Ising model on the trillium lattice, with J₁, W₁, W₂ and h

The infinite trillium lattice has sites (2,1,−1), (0,0,0), (−1,2,1), (1,−1,2), repeated with periods (4,0,0), (0,4,0) and (0,0,4), with metric R² = x² + y² + z². Each site has a spin σ = ±1, and H = Σ J σᵢσⱼ + Σ W σᵢσⱼσₖ − Σ h σᵢ, counting each pair once, with couplings labelled by symmetry class. W₁ acts on every image of the equilateral triangle (−2,1,−1), (0,0,0), (−1,2,1) (1 per site). W₂ acts on every image of the triangle (2,1,−1), (0,0,0), (−1,2,1) (6 per site).

class | R² | example | pairs per site
1 | 6 | (2,1,−1) to (0,0,0) | 3

Bound the ground-state energy per site, E₀, for (J₁, W₁, W₂, h) = (4, −1, −1, 13), (4, 2, −1, 14) and (−4, −1, 1, 1).

With spatial averages M = ⟨σ⟩, C = ⟨σᵢσⱼ⟩ and T = ⟨σᵢσⱼσₖ⟩, the energy per site is E = 3J₁C₁ + W₁T₁ + 6W₂T₂ − hM. An inequality that holds in every state of a small cluster can be averaged over all the cluster's symmetry images. That makes it a linear constraint on these moments in any configuration, periodic or not. Below, a, b, c, … are the values on a cluster's sites, in order, and brackets give the classes of their pairs. Each step adds a constraint that the last optimum violates, and minimizes E again. The steps were picked from a wider search, with the final certificate known.

For (4, −1, −1, 13), E = −13M + 12C₁ − T₁ − 6T₂. Term by term, E ≥ −32 at the moments (M, C₁, T₁, T₂) = (1, −1, 1, 1).
On the pair a (2,1,−1), b (0,0,0) [in class 1], L₁ = ⟨(1−a)(1−b)⟩ = 1 − 2M + C₁ ≥ 0. It was −2 at the last optimum; now linear programming gives E ≥ −19 at (0, −1, 1, 1).
On the equilateral triangle a (−2,1,−1), b (0,0,0), c (−1,2,1) [all pairs in class 1], ⟨(a+b+c)²⟩ = 3 + 6C₁ ≥ 1, as the sum is odd, so L₂ = 1 + 3C₁ ≥ 0. It was −2; now E ≥ −46/3 at (1/3, −1/3, 1, 1).
On (2,1,−1), (0,0,0), (−1,2,1) [ab in class 1; abc in T₂], ⟨(1−a)(1−b)(1−c) + (1+a)(1+b)(1−c)⟩ = 2 − 2M + 2C₁ − 2T₂, so L₃ = 1 − M + C₁ − T₂ ≥ 0. It was −2/3; now E ≥ −34/3 at (1/3, −1/3, 1, 1/3).
On (−2,1,−1), (0,0,0), (−1,2,1) [all pairs in class 1; abc in T₁], L₄ = ⟨(1−a)(1−b)(1−c)⟩ = 1 − 3M + 3C₁ − T₁ ≥ 0. It was −2; now E ≥ −28/3 at (1/3, −1/3, −1, 1/3).
On the tetrahedron a (2,1,−1), b (0,0,0), c (3,2,1), d (1,−1,2), add these lines, whose means follow the arrows:
  −2(a + b + d) → −6M
  2(ab + bd) + ac → 5C₁
  ad − cd → 0, in a further class 2, with R² = 14
  −2abd → −2T₂
Over 2⁴ states the least sum is −3, so L₅ = 3 − 6M + 5C₁ − 2T₂ ≥ 0. It was −4/3; now E ≥ −8 at (1, 1, 1, 1).
The certificate is E + 8 = 4L₃ + L₄ + L₅, in which no term is negative. From above, a search of periodic cells suggests σ = +1 everywhere. Per cell 0 of 12 pairs are antiparallel, which matches the optimum, so E₀ = −8.
Relative to the ordering energy (a uniformly random configuration’s energy minus this one’s), 8, the gap went 300%, 138%, 92%, 42%, 17%, 0, and dropping one constraint reopens it to 11% (L₃), 13% (L₄) or 17% (L₅). For general couplings the multipliers are 18J₁ + 3W₁ − 5h on L₃, −W₁ on L₄, h − 3J₁ on L₅ and 3h − 12J₁ − 3W₁ − 6W₂ on (1 − T₂). Varying h alone, the proof holds for 13 ≤ h ≤ 69/5.

For (4, 2, −1, 14), E = −14M + 12C₁ + 2T₁ − 6T₂. With L₁ to L₅, E ≥ −10 at (1, 1, −1, 1).
On a (2,1,−1), b (0,0,0), c (4,0,0), d (3,2,1), e (1,3,2), f (2,1,3), add:
  −e − 2a − 4c − 5f − 7d → −19M
  5df + 4cd + 2(ab + ad) + de + ef → 15C₁
  4cf − 2(be + bf) → 0, in class 2
  def → T₁
  −2abd − 4cdf → −6T₂
Over 2⁶ states the least sum is −9, so L₆ = 9 − 19M + 15C₁ + T₁ − 6T₂ ≥ 0. It was −2; now E ≥ −122/13 at (−1/13, −1/3, −1, 29/39).
On the sites of L₄, L₇ = ⟨(1+a)(1+b)(1+c)⟩ = 1 + 3M + 3C₁ + T₁ ≥ 0. It was −16/13; now E ≥ −102/11 at (1/11, −1/11, −1, 9/11).
On a (2,1,−1), b (0,0,0), c (4,0,0), d (3,−2,1), e (3,2,1), f (1,−1,2), g (2,1,3), add:
  −(a + b + c + d + e + g) − 2f → −8M
  ab + bf + cd + df + eg + fg → 6C₁
  bd + bg + dg − (af + cf + ef) → 0, in class 2
  2ace → 2T₁
  −(abf + bdf + bfg + cdf + dfg + efg) → −6T₂
Over 2⁷ states the least sum is −6, so L₈ = 3 − 4M + 3C₁ + T₁ − 3T₂ ≥ 0. It was −12/11; now E ≥ −42/5 at (1/5, −1/5, −1, 1/5).
The certificate is E + 42/5 = (3/5)L₆ + (1/5)L₇ + (4/5)L₈ + (2/5)(1 + T₁). Take σ = −1 only at (0,0,0), (4,0,0), (−1,−2,1), (3,2,1), (1,−1,2), (1,3,2), (−2,1,3), with periods (4,4,4), (4,−4,4), (−4,4,4) (16-site cell). Per cell 30 of 48 pairs are antiparallel, and the moments are (1/8, −1/4, −5/8, 3/8), so −42/5 ≤ E₀ ≤ −33/4. The gap, (2/5)·(3/8) = 3/20, comes from 1 + T₁ = 3/8. The search did not close it.
Relative to the ordering energy, 33/4, the gap went 21%, 14%, 12%, 1.8%, and dropping one constraint widens it to 11% (L₆), 3.6% (L₇) or 12% (L₈). The simpler choice of σ = −1 only where z ≡ 0 mod 3 (12-site cell) has moments (1/3, −1/3, −1, −5/9), so the certificate's nonzero term is L₈ = 4/3, and it lies (4/5)·(4/3) = 16/15 above the lower bound.

For (−4, −1, 1, 1), E = −M − 12C₁ − T₁ + 6T₂. With L₁ to L₈, E ≥ −20 at (1, 1, 1, −1).
On the sites of L₃, ⟨(1−a)(1+b)(1−c) + (1+a)(1−b)(1−c)⟩ = 2 − 2M − 2C₁ + 2T₂, so L₉ = 1 − M − C₁ + T₂ ≥ 0. It was −2; now E ≥ −18 at (−1, 1, 1, −1).
On (−2,1,−1), (0,0,0), (−1,2,1), add:
  a + b + c → 3M
  −(ab + ac + bc) → −3C₁
  −3abc → −3T₁
Over 2³ states the least sum is −3, so L₁₀ = 1 + M − C₁ − T₁ ≥ 0. It was −2; now E ≥ −16 at (−1, 1, −1, −1).
The certificate is E + 16 = 2L₉ + L₁₀ + 9(1 − C₁) + 4(1 + T₂). Take σ = −1 everywhere. Per cell 0 of 12 pairs are antiparallel, which matches the optimum, so E₀ = −16.
Relative to the ordering energy, 16, the gap went 25%, 13%, 0, and dropping one constraint reopens it to 25% (L₉) or 13% (L₁₀). For general couplings the multipliers are h − W₁ on L₉, −W₁ on L₁₀, 2W₁ − 3J₁ − h on (1 − C₁) and W₁ + 6W₂ − h on (1 + T₂). Varying h alone, the proof holds for −1 ≤ h ≤ 5. Above 5 the structure is beaten by σ = +1 everywhere, with moments (1, 1, 1, 1).

The searches whose results were kept took 1 s.